Nucleation of superconductivity in a film in a stepped magnetic field

The linearized Ginzburg–Landau operator H = −∂²/∂x² + (−i∂/∂y − A(x))² + V(x) acts in the continuum strip, with ∂ψ/∂x = ½ψ at x = 0 and ∂ψ/∂x = 0 at x = 2. The field B = A′ is 1 for 0 < x < 1 and 0 for 1 < x < 2, and A(0) = 0. V is 0.5 for 1 < x < 2, and otherwise 0. Enclose E, the bottom of the spectrum.

Bounds are rounded outwards (lower ones down, upper ones up), and the least values of G and the parabolas' minima are rounded down. Gaps come from the printed numbers.

Here A = x and 1 in turn. For ψ = e^(iky)f(x), the potential for f is (A − k)² + V, with lowest level E(k).

From above, take f = 27 + 12x − 4x² on 0 < x < 2.
x | ∫f² | ∫f′² | ∫Af² | ∫A²f²
0 to 1 | 5041/5 | 208/3 | 16379/30 | 13191/35
1 to 2 | 6361/5 | 16/3 | 6361/5 | 6361/5
The best k is ⟨A⟩ ≈ 0.7973, with energy 0.0327 + 0.7232 − 0.6357 + 0.4388 (the last from V and the boundary), so E ≤ 0.559.

At k = 0.8, for any continuous F, expanding ∫(f′ + Ff)² ≥ 0 bounds E(k) by the least of G = F′ − F² + (A − 0.8)² + V.
x | F | G | least
0 to 0.25 | −0.5 + 0.36x | 0.75 − 1.24x + 0.8704x² | 0.494
0.25 to 0.5 | −0.54 + 0.52x | 0.8684 − 1.0384x + 0.7296x² | 0.531
0.5 to 0.75 | −0.54 + 0.52x | 0.8684 − 1.0384x + 0.7296x² | 0.498
0.75 to 1 | −0.54 + 0.52x | 0.8684 − 1.0384x + 0.7296x² | 0.500
1 to 1.25 | 0.02 − 0.04x | 0.4996 + 0.0016x − 0.0016x² | 0.499
1.25 to 1.5 | 0.02 − 0.04x | 0.4996 + 0.0016x − 0.0016x² | 0.498
1.5 to 1.75 | 0.02 − 0.04x | 0.4996 + 0.0016x − 0.0016x² | 0.497
1.75 to 2 | 0.02 − 0.04x | 0.4996 + 0.0016x − 0.0016x² | 0.496
The boundary terms have the right sign, as F(0) = −0.5 ≥ −0.5 and F(2) = −0.06 ≤ 0, so E(0.8) ≥ 0.494, against an uncertified estimate of 0.555.

A ranges from 0 to 1, and beyond those k the potential only rises. In between, E(k) − k² is a minimum of functions linear in k, so it's concave and lies above its chords. Fine step potentials bound E(k) at each node:
k | E(k) ≥ | parabola below E back to the last node (rounded) | its minimum
0 | 1.114 | – | –
0.6 | 0.589 | k² − 1.4750k + 1.1140 | 0.589 at 0.6
0.8 | 0.555 | k² − 1.5700k + 1.1710 | 0.554 at 0.79
1 | 0.593 | k² − 1.6100k + 1.2030 | 0.554 at 0.81
The weakest stretch, 0.6 to 0.8, gives E ≥ 0.554.

Finite elements at k = 0.795 give E ≤ 0.555195. Adding nodes where the bound is weakest, with each E(k) bounded to five places:
nodes | weakest k | lower | gap/max abs(B) | seconds
2 | 0.76 | 0.535 | 0.020 | 0.04
4 | 0.78 | 0.55495 | 2.5e-4 | 0.06
5 | 0.79 | 0.555152 | 4.3e-5 | 0.08
With 5 nodes, the parabolas stay above the unrounded upper bound outside [0.76, 1], so any minimizing k lies there.

At k = 0.795, ⟨x⟩ ≈ 1.07, ⟨(A − k)²⟩ ≈ 0.0869 and E″ ≈ 1.8, and the regions hold 0.4523 and 0.5477 of the state (uncertified).